Ground-state phase diagram of the Ising model on the breathing kagome lattice

The infinite breathing kagome lattice has sites (0,0), (2,0), (0,2), repeated with periods (5,0) and (0,5), with metric R² = x² + xy + y². Each site has a spin σ = ±1, and H = Σ J σᵢσⱼ + Σ Y σᵢσⱼσₖσₗ, counting each pair once, with couplings labelled by symmetry class. Y acts on every image of the 4-site cluster (−3,0), (0,0), (2,0), (0,2) (2 per site).

class | R² | example | pairs per site
1 | 4 | (0,0) to (2,0) | 1
2 | 9 | (−3,0) to (0,0) | 1

Bound the ground-state energy per site, E₀, for all real J₁, J₂ and Y.

With spatial averages C = ⟨σᵢσⱼ⟩ and U = ⟨σᵢσⱼσₖσₗ⟩, the energy per site is E = J₁C₁ + J₂C₂ + 2YU. An inequality that holds in every state of a small cluster can be averaged over all the cluster's symmetry images. That makes it a linear constraint on these moments in any configuration, periodic or not. Below, a, b, c, … are the values on a cluster's sites, in order, and brackets give the classes of their pairs.

On the equilateral triangle a (0,−3), b (−3,0), c (0,0) [all pairs in class 2], ⟨(a+b+c)²⟩ = 3 + 6C₂ ≥ 1, as the sum is odd, so L₁ = 1 + 3C₂ ≥ 0.
On the equilateral triangle a (0,0), b (2,0), c (0,2) [all pairs in class 1], (a+b+c)² ≥ 1 gives L₂ = 1 + 3C₁ ≥ 0.
On a (−3,0), b (0,0), c (2,0), d (0,2), add these lines, whose means follow the arrows:
  −cd → −C₁
  −ab → −C₂
  abcd → U
Over 2⁴ states the least sum is −1, so L₃ = 1 − C₁ − C₂ + U ≥ 0.
On the sites of L₃, add:
  −cd → −C₁
  ab → C₂
  −abcd → −U
Over 2⁴ states the least sum is −1, so L₄ = 1 − C₁ + C₂ − U ≥ 0.
On the sites of L₃, add:
  cd → C₁
  −ab → −C₂
  −abcd → −U
Over 2⁴ states the least sum is −1, so L₅ = 1 + C₁ − C₂ − U ≥ 0.
On a (0,−3), b (−3,0), c (0,0), d (2,0), e (0,2), add:
  ab → C₂
  −(acde + bcde) → −2U
Over 2⁵ states the least sum is −1, so L₆ = 1 + C₂ − 2U ≥ 0.
On the sites of L₆, add:
  ab → C₂
  acde + bcde → 2U
Over 2⁵ states the least sum is −1, so L₇ = 1 + C₂ + 2U ≥ 0.
On a (5,−3), b (0,0), c (2,0), d (5,0), e (7,0), f (0,2), g (5,2), k (0,5), l (2,5), add:
  kl → C₁
  abcf + adeg + bcfk + degl → 4U
Over 2⁹ states the least sum is −3, so L₈ = 3 + C₁ + 4U ≥ 0.

These enclose a polytope with 10 vertices. As E is linear, its least value at a vertex bounds E₀ from below.

vertex | k with Lₖ = 0 | C₁ | C₂ | U | E
I | 3, 4, 5, 6 | 1 | 1 | 1 | J₁ + J₂ + 2Y
II | 1, 2, 7 | −1/3 | −1/3 | −1/3 | (−J₁ − J₂ − 2Y)/3
III | 1, 3, 4, 7 | 1 | −1/3 | −1/3 | (3J₁ − J₂ − 2Y)/3
IV | 1, 4, 6 | 1/3 | −1/3 | 1/3 | (J₁ − J₂ + 2Y)/3
V | 2, 3, 5 | −1/3 | 1 | −1/3 | (3J₂ − J₁ − 2Y)/3
VI | 1, 2, 6 | −1/3 | −1/3 | 1/3 | (2Y − J₁ − J₂)/3
VII | 2, 7, 8 | −1/3 | 1/3 | −2/3 | (J₂ − J₁ − 4Y)/3
VIII | 2, 5, 6 | −1/3 | 1/9 | 5/9 | (J₂ + 10Y − 3J₁)/9
IX | 3, 7, 8 | −1/7 | 3/7 | −5/7 | (3J₂ − J₁ − 10Y)/7
X | 2, 3, 8 | −1/3 | 2/3 | −2/3 | (2J₂ − J₁ − 4Y)/3

Periodic structures realize these:
I: σ = +1 everywhere.
II: σ = −1 only where x + y ≡ 0 mod 5 (3-site cell).
III: σ = −1 only where y ≡ 0 mod 2 (6-site cell).
IV: σ = +1 only where 2x + y ≡ 0, 2 mod 10 (6-site cell).
V: σ = −1 only where y ≡ 0, 7 mod 10 (6-site cell).
VI: σ = −1 only where 2x + y ≡ 0, 2, 5 mod 10 (6-site cell).
VII: σ = −1 only where 4x + y ≡ 0, 3, 5, 8, 12, 17 mod 20 (12-site cell).
VIII: σ = −1 only where x − y ≡ 0, 2, 7, 10, 13, 18, 20, 23, 27 mod 30 (18-site cell).
IX: σ = −1 only where 2x − y ≡ 0, 3, 14, 19, 20, 28 mod 35 (21-site cell).
X: σ = −1 only where 3x − y ≡ 0, 1, 3, 5, 8, 13, 16, 20, 25, 28, 31, 36 mod 40 (24-site cell).

As all 10 are realized, the bound is always exact. A realized vertex is a ground state wherever no adjacent vertex (in brackets) is lower, for example:
IV: J₁ + 2J₂ + 2Y ≥ 0 (I), J₁ ≥ 2Y (III), J₁ ≤ 0 (VI).
V: J₁ + 2Y ≥ 0 (I), 2Y ≥ J₂ (VIII), J₂ + 2Y ≤ 0 (X).
VI: Y ≤ 0 (II), J₁ ≥ 0 (IV), J₂ + Y ≥ 0 (VIII).
VII: Y ≥ J₂ (II), 2J₁ + J₂ ≥ Y (IX), J₂ ≥ 0 (X).
VIII: 3J₁ + 2J₂ + 2Y ≥ 0 (I), J₂ ≥ 2Y (V), J₂ + Y ≤ 0 (VI).
IX: 3J₁ + 2Y ≥ 2J₂ (III), Y ≥ 2J₁ + J₂ (VII), 5J₂ + 2Y ≥ 4J₁ (X).
X: J₂ + 2Y ≥ 0 (V), J₂ ≤ 0 (VII), 4J₁ ≥ 5J₂ + 2Y (IX).

The last table starts from the box in which each moment has its own range, and admits the Lₖ by cluster size. It counts the region's vertices and those that a structure realizes. The searches whose results were kept took 0.5 s.

inequalities | vertices | realized | relative volume
none | 8 | 1 | 6.95
up to 3 sites | 8 | 1 | 3.09
up to 4 sites | 7 | 3 | 1.33
up to 5 sites | 8 | 7 | 1.001
up to 9 sites | 10 | 10 | 1.000